The 5gγ level of CB¹⁰⁺ at R = 4 bohr

An electron in ℝ³ has H = −½Δ − 6/r_A − 5/r_B in atomic units, with A and B fixed 4 apart. In ξ = (r_A+r_B)/4 and η = (r_B−r_A)/4, 5gγ has axial angular momentum m = 4, no node in ξ and no node in η. We enclose the 5gγ eigenvalue E.

Bounds are rounded outwards (lower ones down, upper ones up). Gaps and percentages come from the printed numbers, unless stated otherwise.

At R = 0 the level is the 5g state of charge 11, at −121/50. At large R, 5gγ becomes A's n = 5 parabolic state with n₁ = 0, n₂ = 0, at −18/25.

With E = −(1/8)p², 2r_Ar_B(H−E) splits into
X = −∂(ξ²−1)∂ + 16/(ξ²−1) + p²(ξ²−1) − 44ξ on ξ > 1 and Y = −∂(1−η²)∂ + 16/(1−η²) + p²(1−η²) − 4η on |η| < 1.
Let α be X's lowest eigenvalue, and β Y's lowest. Both grow with p, and they cancel at the p of 5gγ. So any p and λ with α ≥ λ ≥ −β prove E ≥ −(1/8)p², and the reverse inequalities prove the reverse.

For a lower bound take p = 3.77 and λ = −32.2, and put ν = 44/2p = 2200/377 and x = 7.54(ξ−1). Expand in Laguerre functions, f = x² e^(−x/2) Σ cₖLₖ⁽⁴⁾(x), whose squared norms go as the binomials C(k+4,4). X is the diagonal 15.08(k+5/2) − ν(ν−1) − 44, plus D†D with D = x d/dx + x/2 − 1823/377, minus 60.32/(x+15.08). D†D is a sum of squares that link neighbouring k. The last term is −4 plus more squares, since f²x/(x+15.08) is the minimum of (f−d)² + xd²/15.08 over a second series d with coefficients dₖ. Dropping the squares that reach k ≥ 2 can only lower X + 32.2. It leaves a diagonal tail ≥ 23.8 and this form, exact in the proof and rounded here:
−6.318c₀² + 43.81c₁² + (2.836c₀ + 5c₁)² + 4(c₀ − d₀)² + 20(c₁ − d₁)² + 1.326(d₀ − d₁)².
Gaussian elimination, here and below on the exact form, gives the pivots 5.33 (d₀), 2.72 (c₀), 20.6 (d₁), 4.24 (c₁). Each negative one counts an eigenvalue under λ, and with no negative pivot, α ≥ −32.2.

On series Σ (2l+1)uₗPₗ⁽⁴⁾(η) of associated Legendre functions, Y − 32.2 has the form Σ C(l+4,8)[(2l+1)(l²+l−36.2)uₗ² + 4(l+5)(uₗ−uₗ₊₁)² + 14.2129(l+5)(l+6)(uₗ−uₗ₊₂)²/(2l+3)]. Dropping the squares that reach l ≥ 8 leaves a tail ≥ 35.8 and this symmetric 4×4 band matrix:
l | diagonal | to l+1 | to l+2 | pivot
4 | 6.487 | −36 | −116.3 | 6.49
5 | 864.6 | −360 | −1082 | 665
6 | 5849 | −1980 | – | 2245
7 | 52067 | – | – | 44477
With no negative pivot, β ≥ 32.2 and E ≥ −(1/8)(3.77)² ≥ −1.777.

For an upper bound keep every square, but set the coefficients with k ≥ 2 or l ≥ 8 to zero, which can only raise α and β. At p = 3.72, λ = −32.5 and ν = 550/93, X + 32.5 gives
−7.361c₀² + 37.59c₁² + (2.914c₀ + 5c₁)² + 5(1.914c₁)² + 4(c₀ − d₀)² + 20(c₁ − d₁)² + 1.344(d₀ − d₁)² + 8.065d₁²,
which is about −7.7 at (d₀, c₀, d₁, c₁) = (8, 11, −1, −2), so α < −32.5. Y − 32.5 gives Σ C(l+4,8)[(2l+1)(l²+l−36.5)uₗ² + 4(l+5)(uₗ−uₗ₊₁)² + 13.8384(l+5)(l+6)(uₗ−uₗ₊₂)²/(2l+3)], which is about −7.4 at (u₄, u₅, u₆, u₇) = (13, 1, 0, 0). So β < 32.5 and E < −1.729.

Keeping N Laguerre and L Legendre terms, and tuning p, gives these bounds on E. The spreads are the distances between the two bounds on α, and on β, at the true p.
N | L | α spread | β spread | lower | upper | gap/(−E) | time
0 | 0 | – | – | −2.91 | none | – | 5 ms
2 | 2 | 0.5 | 13 | −2.44 | −1.73 | 41% | 7 ms
2 | 4 | 0.5 | 0.2 | −1.766 | −1.742 | 1.4% | 6 ms
3 | 6 | 0.003 | 0.0003 | −1.74657 | −1.74644 | 0.0074% | 7 ms
4 | 6 | 2×10⁻⁷ | 0.0003 | −1.7464892 | −1.7464791 | 0.00058% | 6 ms
4 | 8 | 2×10⁻⁷ | 3×10⁻⁷ | −1.746479309 | −1.746479290 | 1.1×10⁻⁶% | 7 ms
The first row, with no squares, solves 10p + 22/p − 484/p² = 32. With long cuts but one whole group of squares omitted, the bound is −2.43 without p²(1−η²) (39% too low), −1.93 without D†D (11% too low), −1.88 without 4(1−η) (7.6% too low) and −1.788 without the differences of the dₖ (2.4% too low).

Uncertified, the eigenfunctions of X and Y for 5gγ have ⟨ξ⟩ = 1.915, ⟨ξ²⟩ = 3.818, ⟨η⟩ = 0.109 and ⟨η²⟩ = 0.119. So ⟨1/r_A⟩ = (1/2)(1.915 + 0.109)/(3.818 − 0.119) = 0.274, ⟨1/r_B⟩ = (1/2)(1.915 − 0.109)/(3.818 − 0.119) = 0.244. Their unrounded values give ⟨−½Δ⟩ = 1.12 and, by the virial theorem, dE/dR = 0.16.

Changing the number of ξ nodes from 0, cuts that reach a gap of 0.01% before rounding give:
level | ξ, η nodes | p | N | L | E
5gγ | 0, 0 | 3.7 | 3 | 6 | [−1.7466, −1.7464]
6gγ | 1, 0 | 3.2 | 5 | 5 | [−1.2861, −1.2860]
7gγ | 2, 0 | 2.8 | 6 | 5 | [−0.98415, −0.98413]
8gγ | 3, 0 | 2.5 | 7 | 5 | [−0.77635, −0.77634]
9gγ | 4, 0 | 2.2 | 10 | 4 | [−0.62763, −0.62758]
Written as −121/(2(n−δ)²), their midpoints have the quantum defects δ ≈ −0.886, −0.859, −0.841, −0.828 and −0.818.